Barta's bound for the XXZ model on a gyroelongated hexagonal pyramid

For 13 spins 1/2, H = Σ (−SᵢˣSⱼˣ − SᵢʸSⱼʸ + SᵢᶻSⱼᶻ) over 30 bonds: the path 1–2–…–12, 1–6, 1–7, 1–8, 1–13, 2–8, 2–9, 2–13, 3–9, 3–10, 3–13, 4–10, 4–11, 4–13, 5–11, 5–12, 5–13, 6–12, 6–13, 7–12. Bound the lowest energy E with total Sᶻ = 1/2, and the step from E to the lowest energy with Sᶻ = 3/2.

Bounds are rounded outwards (lower ones down, upper ones up) unless marked “about”. Errors and the step's range come from the printed bounds.

Every exchange element is −1/2, though the graph has odd loops, so E ≥ min Hψ/ψ for any ψ > 0 on the 1716 configurations with 6 spins down. If a counts antiparallel bonds, ψ = 1 has Hψ/ψ = 7.5 − a. As a is at most 21 and averages 30×2×6×7/(13×12) = 210/13, −13.5 ≤ E ≤ −8.653.

Take ψ = tᵃ with t = 1.2. Exchanging an antiparallel bond's spins adds −½t^(the change in a) to the diagonal energy. The worst configuration at each a:
a | configurations | down spins of the worst | Hψ/ψ
21 | 4 | {1,3,5,7,9,11} | −3 − ½(6t⁻¹ + 12t⁻² + 3t⁻³) ≥ −10.535
20 | 72 | {1,4,7,9,11,13} | −2.5 − ½(6 + 8t⁻¹ + 2t⁻² + 2t⁻³ + 2t⁻⁴) ≥ −10.589
19 | 192 | {1,4,5,7,9,13} | −2 − ½(6t + 3 + 2t⁻¹ + 4t⁻² + 3t⁻³ + t⁻⁴) ≥ −10.432
18 | 259 | {4,5,7,8,9,13} | −1.5 − ½(6t + 4 + 8t⁻¹) ≥ −10.434
17 | 300 | {3,4,5,7,8,13} | −1 − ½(2t³ + 7t + 4 + 4t⁻¹) ≥ −10.595
16 | 291 | {2,3,4,5,7,13} | −0.5 − ½(6t³ + 4t + 2 + 2t⁻² + 2t⁻³) ≥ −10.358
15 | 216 | {1,3,4,7,10,13} | −½(t⁴ + 3t³ + 4t² + 3t + 3 + t⁻¹) ≥ −10.226
14 | 141 | {1,4,7,8,10,11} | 0.5 − ½(6t³ + 8t²) ≥ −10.444
13 | 126 | {1…5,13} | 1 − ½(t⁵ + 8t³ + 2t + 2) ≥ −9.357
12 | 67 | {7…12} | 1.5 − ½(12t³) ≥ −8.868
11 | 12 | {1,2,3,7,8,13} | 2 − ½(t⁵ + 2t⁴ + 3t³ + 2t² + 2t + t⁻¹) ≥ −6.967
10 | 18 | {1,2,7,8,9,10} | 2.5 − ½(2t⁵ + 2t⁴ + 3t³ + 2t² + t⁻¹) ≥ −6.511
9 | 18 | {1,2,6,7,8,13} | 3 − ½(t⁵ + 4t⁴ + 4t³) ≥ −5.848
So E ≥ −10.595. Raising t worsens the row a = 17, and lowering it a = 20. Numerically, those values of a hold 16% and 17% of the true state's weight.

For comparison, H is half the sum of the stars of 4, 5 and 6 bonds around every site, with the minima −(4 + 2)/4, −(5 + 2)/4 and −(6 + 2)/4, so E ≥ ½(−6×1.5 − 6×1.75 − 2) = −10.75.

The eigenvector certifies −9.81548 ≤ E ≤ −9.81547. Barta's and Rayleigh's bounds, each optimized, with parameters counted after symmetry and errors relative to that upper end:
  tᵃ (1 parameter): −10.592 (7.9%) and −9.756 (0.61%)
  a factor per bond and site (6 parameters): −10.471 (6.7%) and −9.772 (0.44%)
  + pairs at distance 2 (10 parameters): −10.039 (2.3%) and −9.8114 (0.041%)
  + all pairs (10 parameters): −10.039 (2.3%) and −9.8114 (0.041%)
Rayleigh's best t is about 1.275, and at its unrounded value Barta's bound is about −12.2.

With 5 spins down, such functions give [−9.186, −8.9643]. So by them alone the step lies between −9.186 + 9.8114 = 0.6254 and −8.9643 + 10.039 = 1.0747. That sector's eigenvector certifies [−8.96743, −8.96742], and the two eigenvectors narrow the difference to [0.84804, 0.84806].